Bounds on ground-state correlations in the Hubbard model on the square lattice with flux π at n = 1

Spin-½ electrons move on an infinite two-dimensional lattice with sites A and B in each cell. Each cell's bonds, with the far end's cell offset in brackets, are of two types:
  α: A–B, B–A(1,0), with t = 1
  β: A–A(0,1), with t = 1; B–B(0,1), with t = −1
Each site has four bonds.

  H = −Σ_bonds t T_ij + Σ_sites (U/2) q_i²,

with T_ij = Σ_σ (c†_iσ c_jσ + h.c.) and q_i = n_i − 1. Here U = 8. There is n = 1 electron per site, and e is the ground-state energy per site. What can be proved about ⟨q(A00)²⟩ and ⟨T(A00,A01)⟩ and about other local means, in any ground state averaged over the translations and point symmetries of H? Sites are named by position, so B10 is site B of cell (1,0).

Bounds and proved ranges are rounded outwards (lower ends down, upper ends up), and a tiny safety margin can shift even round values. Percentages and ratios come from the printed numbers.

Averaging also over spin rotations and the particle–hole symmetry changes none of the means bounded here. The state's expectation values (moments) have the given density, and obey four more kinds of constraint. Minimizing and maximizing a mean over all symmetric moments that do so is a semidefinite program, whose dual certifies the range. Symmetries may change signs of c, so within a type a hopping on a bond of opposite t counts with a minus sign.

Positivity: ⟨O†O⟩ ≥ 0 for every O on one bond, and for all linear combinations of the following. Operators are taken from windows: those of radius 0 to 3, counted in bonds, around the sites A00 B00 A01 hold 3, 10, 21 and 36 sites. The largest supplies c_i; b_i. That of radius 1 supplies S_i; {n_i, n_i²}; c_i c_i; c†_i c_j; c_i c_j; q_i c_j; S_i c_j; c†_i c_j c_j. Here a pair i, j is a bond; b_iσ = (2n_i,−σ − 1)c_iσ; S is the spin. Adjoints and all spin components are included. Positivity is also imposed for all O on the sites A00 B00 A01 B01. These involve 803 moments and give e ≥ −0.683.

Energy: a ground state lies below every trial state. Uncorrelated sites, filled at random so as to minimize just the on-site terms, have energy 0. A Hartree–Fock state in a doubled cell (local spins up to 0.44, hardly any net spin) gives e ≤ −0.492. Separate strips holding 7/8 of the bonds, in matrix-product states of bond dimension 120, give e ≤ −0.523. So the moments' energy is held below −0.523.

Stationarity: ⟨[H, O]⟩ = 0 for every number-conserving O. A search among O of low degree gave 19 independent equations with no new moments, raising the bound to −0.682. Examples follow. We write P_ij = c†_i↑ c†_i↓ c_j↓ c_j↑ + h.c., X_ij = Σ_σ (c†_iσ c_jσ + h.c.)(n_i,−σ − ½), Y_ij = Σ_σ (c†_iσ c_jσ + h.c.)(n_i,−σ − n_j,−σ)², S_ij = ½ c†_i σ c_j + h.c. (σ being the Pauli matrices) and R_kij = c†_k↑ c†_k↓ (c_i↓ c_j↑ + c_j↓ c_i↑) + h.c.
O = Σ_σ (n_i,−σ − ½) c†_iσ c_jσ − h.c., with i = B00, j = A00, gives after merging equivalent terms
  −1 + 2⟨q(A00)²⟩ − ⟨q(A00) q(B00)⟩ + 4⟨S(A00)·S(B00)⟩ + 2⟨P(A00,B00)⟩ + 4⟨Y(A00,B00)⟩ − 2⟨X(A00,B01)⟩ + ⟨X(A00,A10)⟩ + ⟨q(B00) T(A00,B01)⟩ − 4⟨S(B00)·S(A00,B01)⟩ − 2⟨R(B00,A00,B01)⟩ − 0.5⟨q(B00) T(A00,A10)⟩ + 2⟨S(B00)·S(A00,A10)⟩ + ⟨R(B00,A00,A10)⟩ = 0.
Without stationarity, the moments found at the lowest and highest ⟨q(A00)²⟩ make it −1.34 and 1.18.
O = Σ_σ (n_i,−σ − ½) c†_iσ c_jσ − h.c., with i = A02, j = A01, gives after merging equivalent terms
  −1 + 2⟨q(A01)²⟩ − ⟨q(A01) q(A02)⟩ + 4⟨S(A01)·S(A02)⟩ + 2⟨P(A01,A02)⟩ + 4⟨Y(A01,A02)⟩ + 2⟨X(A01,B02)⟩ + ⟨X(A00,A02)⟩ − ⟨q(A02) T(A01,B02)⟩ + 4⟨S(A02)·S(A01,B02)⟩ + 2⟨R(A02,A01,B02)⟩ − 0.5⟨q(A02) T(A01,A03)⟩ + 2⟨S(A02)·S(A01,A03)⟩ + ⟨R(A02,A01,A03)⟩ = 0.
Without stationarity, the moments found at the lowest and highest ⟨q(A00)²⟩ make it −1.34 and 1.18.

Stability: the state is a ground state of H − μN for some chemical potential μ, so ⟨O†[H − μN, O]⟩ ≥ 0. This is imposed for linear combinations of one-site operators from the window of radius 1. Particle–hole symmetry allows μ = 0, so they may add or remove particles. For Hermitian O it is the sum rule ⟨[O, [H, O]]⟩ ≥ 0:
  O = q(A00) gives 2⟨T(A00,B00)⟩ + 2⟨T(A00,A01)⟩ ≥ 0.

The table has the proved ranges as constraints are added, and then as some are weakened again.
constraints | ⟨q(A00)²⟩ | ⟨T(A00,A01)⟩ | seconds
single bonds and energy | 0.004 to 0.744 | −0.306 to 2.000 | <0.1
positivity and energy | 0.043 to 0.301 | 0.186 to 1.005 | 6
+ stationarity | 0.090 to 0.266 | 0.255 to 0.896 | 6
+ stability | 0.090 to 0.266 | 0.255 to 0.896 | 6
all four, with the mean-field ceiling −0.492 | 0.081 to 0.282 | 0.206 to 0.916 | 6
no energy ceiling | 0.000 to 0.323 | −0.062 to 0.982 | 5
no energy ceiling and no stability | 0.000 to 1.000 | −1.047 to 1.048 | 4
For ⟨q(A00)²⟩, stationarity narrows the range by 32%. With no ceiling it is 1.8 times as wide, and there stability cuts 68% of the range. For ⟨T(A00,A01)⟩, stationarity narrows the range by 22%. With no ceiling it is 1.6 times as wide, and there stability cuts 50% of the range.

With all constraints, the proved ranges are these, beside uncertified values.
mean | bonds apart | proved range | best trial state | mean field
⟨q(A00)²⟩ | 0 | 0.090 to 0.266 | 0.129 | 0.119
⟨T(A00,A01)⟩ | 1 | 0.255 to 0.896 | 0.498 | 0.484
⟨S(A00)·S(B00)⟩ | 1 | −0.436 to 0.105 | −0.242 | −0.212
⟨S(A00)·S(B01)⟩ | 2 | −0.414 to 0.219 | 0.091 | 0.190
⟨S(A00)·S(A02)⟩ | 2 | −0.559 to 0.250 | 0.052 | 0.191
⟨q(A00) q(B00)⟩ | 1 | −0.098 to 0.026 | −0.027 | −0.029
⟨q(A00) q(A02)⟩ | 2 | −0.104 to 0.101 | −0.001 | −0.0004
⟨q(A00) q(B01)⟩ | 2 | −0.074 to 0.069 | −0.003 | 0.000
⟨P(A00,A01)⟩ | 1 | −0.015 to 0.084 | 0.028 | 0.029

The sign of the spin correlation is left open for ⟨S(A00)·S(B00)⟩, ⟨S(A00)·S(B01)⟩ and ⟨S(A00)·S(A02)⟩. The ranges exclude none of the mean-field values. The energy itself is known to 30% of the 0.523 gained over the uncorrelated sites: −0.682 ≤ e ≤ −0.523.